Two strictly correlated electrons in a harmonic dot

In the continuous plane, two electrons have the angle-averaged density ρ of oscillator orbitals of unit length. By radial nodes and angular momentum, the occupations are 3/2 in (0, 0) and 1/2 in (0, 3). Pairs at distance d repel with w = exp(−d/5)/d. V is the least mean repulsion of any plan, a joint distribution of the two positions with density ρ.

Bounds on the repulsion are rounded outwards (lower ones down, upper ones up). Gaps come from the printed numbers.

The distance is at most r₁ + r₂, with equality on opposite sides of the centre. Its mean is therefore at most ∫rρ ≈ 1.5·0.8862 + 0.5·1.939 ≈ 2.299, and as w is falling and convex, V ≥ w(∫rρ) ≥ 0.274. Convexity also makes it best to match small radii with large ones, since swapping partners brings two distances closer together whenever one pair has both larger radii. With N(r) the mean number within r, the optimal plan has N(r₁) = t and N(r₂) = 2 − t, for t uniform in (0, 1). The two radii meet at r = 1.04.

To bound its energy, cut t into K equal slices. Since w is convex, a pair's mean repulsion in a slice is at least w at its mean distance (Jensen), and at most the chord of w there, drawn across all distances that the positions' ranges allow (w at the least, if they are unbounded). For K = 5, with the chords from unrounded radii:
t | inner radius | outer radius | mean distance | repulsion ≥ | ≤
0 to 0.2 | 0 to 0.378 | 2.09 to ∞ | 0.2486 + 2.442 | 0.216 | 0.315
0.2 to 0.4 | 0.378 to 0.557 | 1.73 to 2.09 | 0.471 + 1.90 | 0.262 | 0.268
0.4 to 0.6 | 0.557 to 0.714 | 1.45 to 1.73 | 0.6361 + 1.586 | 0.288 | 0.293
0.6 to 0.8 | 0.714 to 0.870 | 1.23 to 1.45 | 0.7915 + 1.336 | 0.307 | 0.311
0.8 to 1 | 0.870 to 1.04 | 1.04 to 1.23 | 0.952 + 1.13 | 0.316 | 0.321

Averaging over the slices, with the last upper bound standing for V in gap/V:
K | V ≥ | V ≤ | gap/V | time
1 | 0.274 | 0.784 | 183% | <0.01 s
2 | 0.277 | 0.397 | 43% | <0.01 s
5 | 0.2778 | 0.3016 | 8.5% | 0.01 s
20 | 0.27876 | 0.28130 | 0.91% | 0.03 s
100 | 0.278829 | 0.279082 | 0.091% | 0.2 s
500 | 0.278837 | 0.278868 | 0.011% | 0.7 s

The dual certificate is the Kantorovich potential u, with u′(r) = w′(r + f), where f is the partner's radius, and u(∞) = 0. Then u(r₁) + u(r₂) − w(d) is greatest on the plan, where it equals 0.657, so V = ∫ρu − 0.657. Uncertified values:
r | N(r) | f | w(r + f) | u(r) | u(f)
0.082 | 0.010 | 3.017 | 0.174 | 0.651 | 0.180
0.18 | 0.048 | 2.61 | 0.205 | 0.641 | 0.221
0.32 | 0.146 | 2.227 | 0.236 | 0.623 | 0.270
0.47 | 0.297 | 1.90 | 0.263 | 0.600 | 0.320
0.6 | 0.454 | 1.649 | 0.284 | 0.577 | 0.363
0.71 | 0.595 | 1.46 | 0.299 | 0.557 | 0.399
0.83 | 0.750 | 1.28 | 0.311 | 0.532 | 0.436
0.95 | 0.898 | 1.13 | 0.317 | 0.506 | 0.468
1.1 | 1.070 | 0.976 | 0.318 | 0.474 | 0.501
1.3 | 1.269 | 0.815 | 0.310 | 0.431 | 0.535
1.7 | 1.581 | 0.572 | 0.279 | 0.354 | 0.582
2.2 | 1.844 | 0.331 | 0.238 | 0.274 | 0.621